Si–H stretches of cyclopropylsilane with 2 quanta

In cyclopropylsilane (SMILES [SiH3]C1CC1), take 3 Si–H bonds that share their Si atom, namely those of the SiH₃ group, and no other motion. With Δrᵢ a bond's extension and Morse parameters a = 1.47 Å⁻¹, let xᵢ = aᵢΔrᵢ ∈ ℝ, pᵢ = −i∂/∂xᵢ and yᵢ = 1 − exp(−xᵢ). Masses, angles and B3LYP/def2-SVP force constants, rounded, give in cm⁻¹

H = 37.4(p₁² + p₂² + p₃²) − 0.81p₁p₂ − 0.83(p₁p₃ + p₂p₃) + 32800(y₁² + y₂² + y₃²) + 760y₁y₂ + 670(y₁y₃ + y₂y₃).

With eigenvalues E₀ ≤ E₁ ≤ … counted by multiplicity, enclose the cluster E₄ to E₉, in which the bonds share 2 quanta. All claims are about this model, not about experiment.

Bounds, including derived ones and the highest Ritz value, are rounded outwards (lower ones down, upper ones up), and the fraction paid for each cross term is rounded up. Percentages come from the printed numbers.

Uncoupled, the Morse levels are 2215.148(v + ½) − 37.4(v + ½)². In products of those states the cluster's diagonal energies are 7502.8 for |200⟩, |020⟩; 7578.5 for |110⟩; 7578.3 for |101⟩, |011⟩; 7502.7 for |002⟩. Moving one quantum gives elements such as ⟨200|H|110⟩ = 1.1, ⟨200|H|101⟩ = −1.3, ⟨110|H|101⟩ = −0.9 and ⟨101|H|011⟩ = 0.8; for harmonic bonds 1 and 2 with a single quantum it would be −0.405·29.61 + 380/29.61 = 0.8, where 29.61 is √(32800/37.4). The eigenvalues of this block are the usual local-mode estimate, and are not bounds.

To count levels, pay for each cross term out of its two squares (2|ab| ≤ a² + b²). That leaves (0.977, 0.977, 0.976) of the pᵢ² terms and (0.977, 0.977, 0.978) of the yᵢ² terms, so H is at least a sum of Morse oscillators with levels 2164.199(v + ½) − 36.5398(v + ½)² for bonds 1, 2 and 2164.198(v + ½) − 36.5024(v + ½)² for bond 3. It gives E₄ ≥ 7328, which is 174 too low. But it has just 10 states with at most 2 quanta, and the lowest of the others, |030⟩, proves E₁₀ ≥ 9273.

That is 1693 above the highest Ritz value in those 10 products, 7580.27, so Temple's inequality, with that Ritz vector's variance, gives E₉ ≥ 7578.09. For the other levels it would divide by spacings inside the cluster. Lehmann's method needs only the outer gap: if (H − λ)(H − 9273) is negative on a j-dimensional space, then E_(10−j) > λ. The table gives the distance between Lehmann's and Ritz's bounds before rounding (but with their floating-point margins), for three levels and for the widest in the cluster, which is also given relative to the cluster's spread of 77.7.

quanta in the basis | functions | E₀ | E₄ | E₉ | widest | widest/spread | time
≤ 2 | 10 | 0.020 | 2.2 | 2.1 | 3.4 | 4.4% | 50 ms
≤ 4 | 35 | 9.9×10⁻⁵ | 0.23 | 0.20 | 0.35 | 0.45% | 70 ms
≤ 6 | 84 | 1.1×10⁻⁶ | 0.0021 | 0.0020 | 0.0024 | 0.0031% | 200 ms
≤ 8 | 165 | 9.6×10⁻⁸ | 3.7×10⁻⁵ | 2.9×10⁻⁵ | 3.8×10⁻⁵ | 4.9×10⁻⁵% | 400 ms

The best enclosures are 3294.87586 ≤ E₀ ≤ 3294.87587 and the following. The last column is the Ritz state's weight on products with all quanta in one bond, uncertified.

level | enclosure | block's eigenvalue | which is | weight
E₄ | [7501.67296, 7501.67300] | 7502.616 | too high | 1.00
E₅ | [7501.79850, 7501.79855] | 7502.748 | too high | 1.00
E₆ | [7501.87588, 7501.87592] | 7502.806 | too high | 1.00
E₇ | [7576.29813, 7576.29817] | 7577.45 | too high | 0.0003
E₈ | [7576.73107, 7576.73111] | 7577.536 | too high | 0.0004
E₉ | [7579.38514, 7579.38518] | 7580.211 | too high | 0.001

The same calculation encloses the lower clusters. The lowest 3 levels of a cluster span [3.0715, 3.0716] with 1 quantum and [0.20288, 0.20296] with 2. So for these Si–H bonds the span provably shrinks from 1 to 2 quanta.

Gaps and ratios use the printed bounds unless stated. Intermediate decimals and uncertified values are each rounded from full precision.